Closed-walk bounds for the Kitaev model on a three-coordinated cubic net, K = (1, 2)

Spins 1/2, with their three Pauli matrices Γ, sit on an infinite three-coordinated cubic net. Its 3D cell has twelve sites (A1 to A12), and A12(0,0,1) is A12 shifted by (0,0,1) cells. Each cell's 18 bonds form two symmetry classes:
class 1, K₁ = 1: A1–A4, A2–A12(0,0,1), A3–A10(0,−1,0), A5–A9(−1,−1,0), A6–A7, A8–A11(1,0,1) (making dimers)
class 2, K₂ = 2: A1–A2, A1–A3, A2–A5, A3–A5, A4–A6, A4–A8, A6–A9, A7–A10, A7–A12, A8–A9, A10–A11, A11–A12 (making squares)
A site uses a different Γ for each of its bonds in H = Σ K ΓᵢΓⱼ. Bound the ground-state energy per site, e, without assuming a flux sector.

Bounds are rounded outwards (lower ones down, upper ones up), and any percentage after “over” down. Gaps come from the printed bounds.

Kitaev's mapping turns H into free Majorana fermions with conserved bond signs uᵢⱼ = −uⱼᵢ = ±1. For the best signs, e = −⟨|ε|⟩/2, averaged over the eigenvalues ε of Mᵢⱼ = iKuᵢⱼ. Row sums show |ε| ≤ 5. The moments μₙ = ⟨εⁿ⟩ count closed walks, and odd loops cancel against their reverses. Let w₁ be the mean product of iu around these loops, from −1 (π flux) to 1:
w₁: A1–A2–A5–A3, three squares a cell
With ΣK² = 9 at A1,
  μ₂ = 9
  μ₄ = 129 + 32w₁
  μ₆ = 2121 + 960w₁
  μ₈ = 37889 + 23168w₁

Cauchy–Schwarz gives e ≥ −√μ₂/2 ≥ −1.5000. An even polynomial that touches t = |ε| from above at 2 and 4 uses more:
  2816 + 1200t² − 48t⁴ + t⁶ − 3456t = (t − 2)²(t − 4)²(44 + 12t + t²) ≥ 0.
Averaging gives 3456⟨|ε|⟩ ≤ 9545 − 576w₁, which is at most 10121, at w₁ = −1. So e ≥ −10121/6912 > −1.4643.

For a trial sector, take u = 1 along each bond as listed, but −1 on A1–A2 and A6–A9, repeated in every cell. Then w₁ = −1, and this sector has μ₄ = 97 and μ₆ = 1161. Hölder's inequality gives e ≤ −√(μ₂³/μ₄)/2 ≤ −1.3707, and polynomials under |ε| of degree 8, 12, 16, 20 and 32 give −1.4492, −1.4582, −1.4587, −1.4588 and −1.4588. An uncertified band sum is −1.4588.

Any even polynomial above |ε| on [0, 5] bounds e from below once every loop is given its worst flux. A linear program picks one of each degree, and Sturm's theorem checks it. An entry keeps the bound of an earlier polynomial, of the same or a lower degree, where that is higher. The last two columns describe the uncertified optimum, and unlike the others use that two loops' signs can fix a third's.
degree | loop types | e ≥ | relative gap to −1.4588 | touches at t | w₁
2 | 0 | −1.5000 | 2.8% | 3.0 | –
4 | 1 | −1.4781 | 1.3% | 2.8, 5.0 | −1
6 | 1 | −1.4605 | 0.12% | 2.2, 3.6 | −1
8 | 1 | −1.4598 | 0.069% | 2.2, 3.6, 5.0 | −1
10 | 2 | −1.4589 | 0.0069% | 2.0, 3.0, 3.7 | −1
12 | 3 | −1.4589 | 0.0069% | 2.0, 3.0, 3.7, 5.0 | −1
14 | 5 | −1.4589 | 0.0069% | 2.0, 2.7, 3.2, 3.3, 3.7 | −1
16 | 11 | −1.4589 | 0.0069% | 2.0, 2.7, 3.2, 3.7, 5.0 | −1
18 | 18 | −1.4589 | 0.0069% | 1.9, 2.0, 2.3, 3.0, 3.5, 3.6, 3.8 | −1
20 | 37 | −1.4589 | 0.0069% | 1.9, 2.3, 3.0, 3.5, 3.8 | −1

The best lower bound is the table's entry for degree 10, from a separate polynomial that isn't printed. So −1.4589 ≤ e ≤ −1.4588. At degree 20, and using that two loops' signs can fix a third's, w₁ ≥ −0.99 would force e ≥ −1.4577, so over 99% of those squares have π flux.